Temple and Lehmann bounds for the Hellmann pseudopotential in the s wave

In the continuum in three dimensions, H = −½∇² + V(r) in atomic units, with V(r) = −1/r + 5e^(−2r)/r. Bound the lowest level E with ℓ = 0, using N-term polynomials in r times r e^(−0.3r) or in r² times r e^(−0.05r²) as reduced radial functions. Errors are relative to the binding energy.

Bounds are rounded outwards (lower ones down, upper ones up), and Temple's parameter ρ is rounded down. Errors and the gap come from the printed numbers.

Temple's bound, E ≥ ⟨H⟩ − σ²/(ρ − ⟨H⟩) with σ² = ⟨H²⟩ − ⟨H⟩², follows from (H − E)(H − ρ) ≥ 0. It needs a ρ above ⟨H⟩ and no higher than the rest of this sector's spectrum. Interval arithmetic shows V ≥ −0.0034 − 0.985/r. That Coulomb potential, a constant plus ½[−b/r] with b = 1.97, adds ½[−b²/(2n + 2)²] to that constant for n nodes. It therefore has its second level at −0.0034 + ½[−(1.97/4)²] ≈ −0.12468, so take ρ = −0.125. For reference, node counting gives −0.218772 < E < −0.218771. The tables give the N-term Ritz upper bound, that state's variance and Temple bound, and Lehmann's lower bound. Brackets give errors from the middle of the node count's interval.

For u = r e^(−0.3r), Hu/u = −0.7/r − 0.045 + 5e^(−2r)/r. ⟨1/r⟩ = 0.3 and ⟨e^(−2r)/r⟩ = 27/1690 ≈ 0.01597633, so ⟨H⟩ ≈ −0.175118. The square is 0.49/r² + 0.063/r + 0.002025 − 7e^(−2r)/r² − 0.45e^(−2r)/r + 25e^(−4r)/r², so ⟨H²⟩ ≈ 0.088200 + 0.018900 + 0.002025 − 0.290769 − 0.007189 + 0.586957 ≈ 0.39812 and σ² ≈ 0.3675. Temple subtracts 0.3675/0.05012 ≈ 7.332.
With u normalized and ru added, the matrices of 1, H and H² are S ≈ [[1, 5], [5, 33.3333]], H ≈ [[−0.175118, −0.863553], [−0.863553, −4.4291]] and G ≈ [[0.398123, 0.109632], [0.109632, 0.757676]]. From the unrounded entries, Ritz's equation is λ² + 0.195702λ + 0.00358721 ≈ 0. Lehmann's bound, the best Temple bound in the span, is the root below ρ of det(G − ρH − λ(H − ρS)), here λ² − 2.47189λ − 1.75440 ≈ 0.
N | Ritz | its σ² | its Temple bound | Lehmann
1 | −0.1751 (20%) | 0.367 | −7.51 (3330%) | −7.51 (3330%)
2 | −0.17523 (20%) | 0.40308 | −8.20 (3650%) | −0.576 (163%)
3 | −0.1885 (14%) | 0.1708 | −2.88 (1220%) | −0.296 (35%)
4 | −0.2023 (7.5%) | 0.0663 | −1.060 (385%) | −0.266 (22%)
6 | −0.2158 (1.4%) | 0.00429 | −0.264 (21%) | −0.248 (13%)
8 | −0.21834 (0.20%) | 0.0112 | −0.339 (55%) | −0.248 (13%)
At N = 8 (60 ms), the Ritz state's innermost 1% of probability carries 98% of σ², and its outermost 1% carries under 1%. The node count's ρ = −0.08 would take Lehmann's bound to −0.2202 (0.65%).

For u = r e^(−0.05r²), Hu/u = −1/r + 0.15 − 0.005r² + 5e^(−2r)/r. ⟨1/r⟩ = √10/(5√π) ≈ 0.356825, ⟨r²⟩ = 15 and ⟨e^(−2r)/r⟩ ≈ 0.0156694, so ⟨H⟩ ≈ −0.203478. The square is 1/r² − 0.3/r + 0.0225 + 0.01r − 0.0015r² + 0.000025r⁴ − 10e^(−2r)/r² + 1.5e^(−2r)/r − 0.05r e^(−2r) + 25e^(−4r)/r², so ⟨H²⟩ ≈ 0.20000 − 0.10705 + 0.02250 + 0.03568 − 0.02250 + 0.00938 − 0.34116 + 0.02350 − 0.00089 + 0.44065 ≈ 0.2601 and σ² ≈ 0.2187. Temple subtracts 0.2187/0.07848 ≈ 2.787.
Adding r²u gives S ≈ [[1, 15], [15, 375]], H ≈ [[−0.203478, −3.10397], [−3.10397, −50.4396]] and G ≈ [[0.260119, 0.672805], [0.672805, 10.7727]]. From the unrounded entries, Ritz's equation is λ² + 0.224165λ + 0.00419143 ≈ 0. Lehmann's is λ² − 0.395847λ − 0.786093 ≈ 0.
N | Ritz | its σ² | its Temple bound | Lehmann
1 | −0.2034 (7.0%) | 0.219 | −3.00 (1270%) | −3.00 (1270%)
2 | −0.2035 (7.0%) | 0.2065 | −2.84 (1200%) | −0.711 (225%)
3 | −0.2037 (6.9%) | 0.215 | −2.94 (1240%) | −0.703 (221%)
4 | −0.2048 (6.4%) | 0.1913 | −2.61 (1090%) | −0.483 (121%)
6 | −0.2068 (5.5%) | 0.160 | −2.17 (892%) | −0.431 (97%)
8 | −0.2090 (4.5%) | 0.135 | −1.82 (732%) | −0.406 (86%)
At N = 8 (1.5 s), the Ritz state's innermost 1% of probability carries 95% of σ², and its outermost 1% carries under 1%.

With ρ = −0.125, the tables give at best −0.248 ≤ E ≤ −0.21834, a gap of 14%.